Barta's bound for the XXZ model on an 18-site fragment of the honeycomb lattice

For 18 spins 1/2, H = Σ (SᵢˣSⱼˣ + SᵢʸSⱼʸ + 2 SᵢᶻSⱼᶻ) over 21 bonds: 1–2, 2–3, 2–5, 3–6, 4–5, 4–8, 5–9, 6–7, 6–10, 7–11, 8–12, 9–10, 9–13, 10–14, 11–15, 12–13, 13–16, 14–15, 14–17, 16–17, 16–18. Bound the lowest energy E with total Sᶻ = 1, and the step from E to the lowest energy with Sᶻ = 2.

Bounds are rounded outwards (lower ones down, upper ones up) unless marked “about”, and the stars' minima are rounded down. Errors and the step's range come from the printed bounds.

Rotating the sublattice {2,4,6,9,11,12,14,16} by π about z (Marshall) makes every exchange element −1/2, so E ≥ min Hψ/ψ for any ψ > 0 on the 43,758 configurations with 8 spins down. If a counts antiparallel bonds, ψ = 1 has Hψ/ψ = 10.5 − 1.5a. As a is at most 21 and averages 21×2×8×10/(18×17) = 560/51, −21 ≤ E ≤ −5.970.

Take ψ = tᵃ with t = 1.57. Exchanging an antiparallel bond's spins adds −½t^(the change in a) to the diagonal energy. The worst configuration at each a:
a | configurations | down spins of the worst | Hψ/ψ
21 | 1 | {2,4,6,9,11,12,14,16} | −10.5 − ½(6t⁻² + 8t⁻³ + 7t⁻⁴) ≥ −13.327
19 | 7 | {1,4,6,9,11,12,14,16} | −8.5 − ½(t² + 2t⁻¹ + 6t⁻² + 5t⁻³ + 5t⁻⁴) ≥ −12.644
18 | 53 | {2,5,6,9,11,12,14,16} | −7.5 − ½(t³ + 2 + t⁻¹ + 5t⁻² + 6t⁻³ + 3t⁻⁴) ≥ −12.790
17 | 178 | {2,4,6,10,11,12,14,16} | −6.5 − ½(t⁴ + 6t⁻¹ + 8t⁻² + 2t⁻³) ≥ −13.330
16 | 568 | {1,4,6,9,11,13,14,16} | −5.5 − ½(t³ + t² + 3 + 3t⁻¹ + 3t⁻² + 3t⁻³ + 2t⁻⁴) ≥ −12.284
15 | 1550 | {1,4,6,10,11,12,14,16} | −4.5 − ½(t⁴ + t² + 2t + 4t⁻¹ + 6t⁻² + t⁻³) ≥ −12.961
14 | 3188 | {2,3,4,11,12,13,14,16} | −3.5 − ½(t⁴ + t³ + 6 + 2t⁻¹ + 2t⁻² + 2t⁻³) ≥ −12.774
13 | 5314 | {1,4,6,7,10,12,14,16} | −2.5 − ½(t⁴ + t³ + 2t² + 2t + 2t⁻¹ + 4t⁻² + t⁻³) ≥ −13.086
12 | 7101 | {1,6,8,9,10,11,13,16} | −1.5 − ½(2t⁴ + t² + 3t + 3 + t⁻¹ + 2t⁻²) ≥ −13.388
11 | 7570 | {1,4,6,7,8,10,14,16} | −0.5 − ½(t⁴ + 2t³ + 3t² + t + 1 + t⁻¹ + t⁻² + t⁻³) ≥ −13.041
10 | 6972 | {1,4,6,7,10,12,14,17} | 0.5 − ½(t⁴ + 3t³ + 2t² + 2t + 2t⁻²) ≥ −12.784
9 | 5466 | {2,3,5,9,11,13,15,16} | 1.5 − ½(t⁴ + 4t³ + 2t² + t + 1) ≥ −13.028
8 | 3379 | {2,3,5,9,11,12,13,15} | 2.5 − ½(2t⁴ + 3t³ + 3t²) ≥ −13.078
7 | 1630 | {1,6…10,12,13} | 3.5 − ½(3t⁴ + t³ + 3t²) ≥ −11.246
6 | 591 | {4…11} | 4.5 − ½(3t⁴ + t³ + 2t²) ≥ −9.014
5 | 153 | {4,5,7,8,9,11,12,13} | 5.5 − ½(3t⁴ + t³ + t²) ≥ −6.781
4 | 34 | {1…6,9,10} | 6.5 − ½(2t⁴ + t³ + t²) ≥ −2.744
3 | 3 | {1,2,4,5,8,9,12,13} | 7.5 − ½(2t⁴ + t³) ≥ −0.511
So E ≥ −13.388. Raising t worsens the row a = 12, and lowering it a = 21. Numerically, those values of a hold 0.16% and 52% of the true state's weight.

For comparison, a star of d bonds with Sᶻ = m has its lowest level at −Δ/4 − ½√((d+1)²/4 + (Δ² − 1)m²) if |m| ≤ (d − 1)/2, where Δ = 2 is the zz coupling. Its polarized states, at Δd/4, lie higher. H is the sum of the stars of 2 and 3 bonds around {2,4,6,9,11,12,14,16}, with the minima −0.5 − ½√(1.5² + 3×0.5²) and −0.5 − ½√(2² + 3×1²), so E ≥ −3×1.367 − 5×1.823 = −13.216.

The eigenvector certifies −12.25956 ≤ E ≤ −12.25955. Barta's and Rayleigh's bounds, each optimized, with parameters counted after symmetry and errors relative to that upper end:
  tᵃ (1 parameter, 0.1 s): −13.341 (8.8%) and −11.362 (7.3%)
  a factor per bond and site (21 parameters, 0.7 s): −12.632 (3.0%) and −11.882 (3.1%)
  + pairs at distance 2 (39 parameters, 2 s): −12.541 (2.3%) and −12.146 (0.93%)
  + all pairs (82 parameters, 10 s): −12.431 (1.4%) and −12.199 (0.49%)
Rayleigh's best t is about 2.479, and at its unrounded value Barta's bound is about −70.0.

With 7 spins down, such functions give [−11.061, −10.738]. So by them alone the step lies between −11.061 + 12.199 = 1.138 and −10.738 + 12.431 = 1.693. That sector's eigenvector certifies [−10.79882, −10.79881], and the two eigenvectors narrow the difference to [1.46073, 1.46075].